E⊗e Jahn–Teller model with spin–orbit splitting: which of two sectors lies lower

A doublet (σz = ±1, σ₊ = σ₋† = |↑⟩⟨↓|) couples to the two circular components a and b of an untruncated vibration. In units of a's quantum,
H = a†a + b†b + 1.5σz + 0.4(aσ₊ + a†σ₋) + 0.4(b†σ₊ + bσ₋).
E₁ is the lowest energy among the states that H connects to |0,0,↑⟩ (no quanta in a, none in b), and E₂ the same for |0,1,↓⟩. Enclose E₂ − E₁.

Bounds are rounded outwards (lower ones down, upper ones up), and pivots are rounded down. Gaps come from the printed numbers.

First sector. bσ₋ annihilates |0,0,↑⟩, and a†σ₋ and b†σ₊ alternately generate |0,0,↑⟩, |1,0,↓⟩, |1,1,↑⟩, |2,1,↓⟩, |2,2,↑⟩, …. In this chain d(n) = ⟨n|H|n⟩ and β(n) = ⟨n−1|H|n⟩², counting sites from 0.
|j,j,↑⟩: d(2j) = j + j + 1.5 = 2j + 1.5, β(2j) = 0.16j.
|j+1,j,↓⟩: d(2j+1) = (j+1) + j − 1.5 = 2j − 0.5, β(2j+1) = 0.16(j+1).
Thus d = 1.5, −0.5, 3.5, 1.5, 5.5, 3.5, 7.5, 5.5, … and β = 0, 0.16, 0.16, 0.32, 0.32, 0.48, 0.48, 0.64, ….

Second sector. aσ₊ annihilates |0,1,↓⟩, and b†σ₊ and a†σ₋ alternately generate |0,1,↓⟩, |0,2,↑⟩, |1,2,↓⟩, |1,3,↑⟩, |2,3,↓⟩, ….
|j,j+1,↓⟩: d(2j) = j + (j+1) − 1.5 = 2j − 0.5, β(2j) = 0.16j.
|j,j+2,↑⟩: d(2j+1) = j + (j+2) + 1.5 = 2j + 3.5, β(2j+1) = 0.16(j+2).
Thus d = −0.5, 3.5, 1.5, 5.5, 3.5, 7.5, 5.5, 9.5, … and β = 0, 0.32, 0.16, 0.48, 0.32, 0.64, 0.48, 0.8, ….

In the first sector, ψ = (2, −10, 1) has Σψ² = 105 and Σdψ² = 6 − 50 + 3.5 = −40.5, and the links subtract 2(20√0.16 + 10√0.16) ≥ 24, so ⟨H⟩ ≤ (−40.5 − 24)/105 ≤ −0.614. For any weight q > 0, a link can lower the energy by at most qψ(n)² + (β/q)ψ(n−1)², by a completed square. So H ≥ diag R, with R(n) = d(n) − q(n) − β(n+1)/q(n+1) and q(0) = 0. In the second sector, q(2j) = 1.6j and q(2j+1) = 1.6(j+2) give
R(2j) = 2j − 0.5 − 1.6j − 0.1 = 0.4j − 0.6,
R(2j+1) = 2j + 3.5 − 1.6(j+2) − 0.1 = 0.4j + 0.2.
Beyond site 3, R(n) ≥ R(4) = 0.2 ≥ x = −0.581, so there the pivots of H − x, eliminated inwards by p(n) = d(n) − x − β(n+1)/p(n+1), are at least q(n). From q(4) = 3.2, rounding down:
p(3): 6.081 − 0.32/3.2 → 5.981
p(2): 2.081 − 0.48/5.981 → 2
p(1): 4.081 − 0.16/2 → 4.001
p(0): 0.081 − 0.32/4.001 → 0.001
All are positive, so E₂ ≥ −0.581 > −0.614 ≥ E₁.

Conversely, for E₂, ψ = (20, −3, 1) has Σψ² = 410 and Σdψ² = −200 + 31.5 + 1.5 = −167, and the links subtract 2(60√0.32 + 3√0.16) ≥ 70.28, so ⟨H⟩ ≤ (−167 − 70.28)/410 ≤ −0.578. For E₁, q(2j) = 1.6j and q(2j+1) = j+1 give
R(2j) = 2j + 1.5 − 1.6j − 0.16 = 0.4j + 1.34,
R(2j+1) = 2j − 0.5 − (j+1) − 0.1 = j − 1.6.
Beyond site 3, R(n) ≥ R(5) = 0.4 ≥ x = −0.617, and from q(4) = 3.2:
p(3): 2.117 − 0.32/3.2 → 2.017
p(2): 4.117 − 0.32/2.017 → 3.958
p(1): 0.117 − 0.16/3.958 → 0.076
p(0): 2.117 − 0.16/0.076 → 0.011
Hence 0.033 ≤ E₂ − E₁ ≤ −0.578 + 0.617 = 0.039.

With more digits, and the two gaps' sum relative to the splitting of about 0.0360:
last site kept | E₁ | E₂ | both gaps/splitting | decided | time
1 | [−0.674, −0.577] | [−0.5804, −0.5784] | 2.8 | no | 7 ms
2 | [−0.6161, −0.6145] | [−0.580016, −0.579939] | 0.047 | yes | 7 ms
3 | [−0.616045, −0.615971] | [−0.5800003, −0.5799991] | 0.0021 | yes | 7 ms
4 | [−0.6160095, −0.6160084] | [−0.580000005, −0.579999983] | 3.1e-5 | yes | 8 ms
So 0.0360083 ≤ E₂ − E₁ ≤ 0.0360096 from the last row, against 0 without the coupling. Comparing only the upper bounds gives the wrong order when the chains are cut after site 1. The last row's upper states have ⟨a†a⟩ ≈ 0.967, ⟨b†b⟩ ≈ 0.0105 and ⟨σz⟩ ≈ −0.912, against ⟨a†a⟩ ≈ 7.95e-4, ⟨b†b⟩ ≈ 1.02 and ⟨σz⟩ ≈ −0.961 (uncertified).

With the couplings scaled by λ:
λ | E₂ − E₁
0.25 | [0.00248, 0.00249]
0.5 | [0.00973, 0.00974]
0.75 | [0.0211, 0.0212]
1 | [0.0360, 0.0361]
1.25 | [0.0532, 0.0533]
1.5 | [0.0718, 0.0719]
2 | [0.109, 0.110]